Casimir bounds for spins 2 on a pair of edge-sharing tetrahedra

All 6 sites have spin s = 2. H = Σ J Sᵢ·Sⱼ over 11 bonds:
J = 2 on 1–2
J = 1 on 1–3, 1–4, 1–5, 1–6, 2–3, 2–4, 2–5, 2–6
J = −1 on 3–4, 5–6
Bound E₀, the lowest of its 15,625 energies, by splitting H into solvable pieces.

Bounds are rounded outwards (lower ones down, upper ones up). Gaps come from the printed bounds.

If H is a sum of pieces, E₀ is at least the sum of their lowest eigenvalues. S(A) sums the spins on the sites A, so S(A)² = Σ s(s+1) + 2Σ Sᵢ·Sⱼ. Two such spins of sizes a and b, coupled to c (written a ⊗ b → c), have S(A)·S(B) = [c(c+1) − a(a+1) − b(b+1)]/2. Images are under the 16 symmetries generated by (5 6), (3 4), (3 5)(4 6) and (1 2).

Minimizing each bond, E₀ ≥ −2×2×(2 + 1) − 8×2×(2 + 1) − 2×2×2 = −68. That would need S₁·S(2…6) = −5×6 = −30, below its minimum −22.

A star is a site with some of its neighbours. A linear program shares the couplings among stars:
  S₁·S(2…6) ≥ −2×(10 + 1) = −22; likewise S₂·S(1,3,4,5,6)
  −S₃·S₄ ≥ −2×2 = −4; likewise S₅·S₆
Pairs in several pieces get their full J: 2×1 = 2 on 1–2 (and pairs equivalent by symmetry). So E₀ ≥ −2×22 − 2×4 = −52. No weights do better: ⟨Sᵢ·Sⱼ⟩ = −6 on 1–2; −4 on 1–3, 1–4, 1–5, 1–6, 2–3, 2–4, 2–5, 2–6; 4 on 3–4, 5–6 obeys all such inequalities at this energy. But it makes S(1,2,3,4)² = 24 + 2×(−6 − 4×4 + 4) = −12, below its minimum 0.

Adding triangles and tetrahedra:
  0.5 S(1,2,3,4)² ≥ 0; likewise S(1,2,5,6)²
  −2 S₃·S₄ ≥ −2×2×2 = −8; likewise S₅·S₆
Pairs in several pieces get their full J: 2×1 = 2 on 1–2; 1 − 2 = −1 on 3–4 (and pairs equivalent by symmetry). Subtract the squares' s(s+1) terms, 4×6 = 24. So E₀ ≥ −2×8 − 24 = −40. Bicliques such as S(1,2)·S(3,4,5,6) gain nothing.

S(A)², S(B)² and S(A)·S(B) commute, so mixed pieces are solvable too, bonded or not:
  S(1,2)·S(3,4,5,6) + S(1,2)² is least at 4 ⊗ 8 → 4: (−36) + 20 = −16
  −S₃·S₄ ≥ −2×2 = −4; likewise S₅·S₆
Subtract the squares' s(s+1) terms, 2×6 = 12. So E₀ ≥ −16 − 2×4 − 12 = −36.

Any state's mean energy bounds E₀ from above. A collinear state with 3, 4, 5, 6 down frustrates 1–2 and gives −10×4 + 8 = −32. In a coupled state Sᵢ acts as gᵢS(A) (projection theorem), with g = 1 at first. Joining A to B adds the energy K times the product S(A)·S(B), where K = Σ J gᵢgⱼ over the bonds between them:
  Align S(1,2) to 4: g = 1/2, inner bonds 2×4 = 8.
  Align S(3,4,5,6) to 8: g = 1/4, inner bonds −2×1×4 = −8.
  S(1,2) with S(3,4,5,6), 4 ⊗ 8 → 4: product (20 − 20 − 72)/2 = −36, K = 8×1×(1/4)×(1/2) = 1, energy −36.
So E₀ ≤ 8 − 8 − 36 = −36, with S = 4.

method | certified E₀ | relative gap to −36.000
11 bonds | ≥ −68.000 | 89%
+ 68 stars | ≥ −52.000 | 44%
+ 10 triangles and tetrahedra | ≥ −40.000 | 11%
+ 15 bicliques | ≥ −40.000 | 11%
3 pieces as above | ≥ −36.000 | 0
SDP, ⟨O†O⟩ ≥ 0 for O linear in the spins (4 moments, <0.1 s) | ≥ −48.001 | 33%
SDP, O quadratic (24 moments, <0.1 s) | ≥ −36.0034 | 0.0094%
collinear | ≤ −32.000 | 11%
coupled | ≤ −36.000 | 0

The bounds meet: E₀ = −36 exactly, and the coupled state minimizes every piece of the last split at once.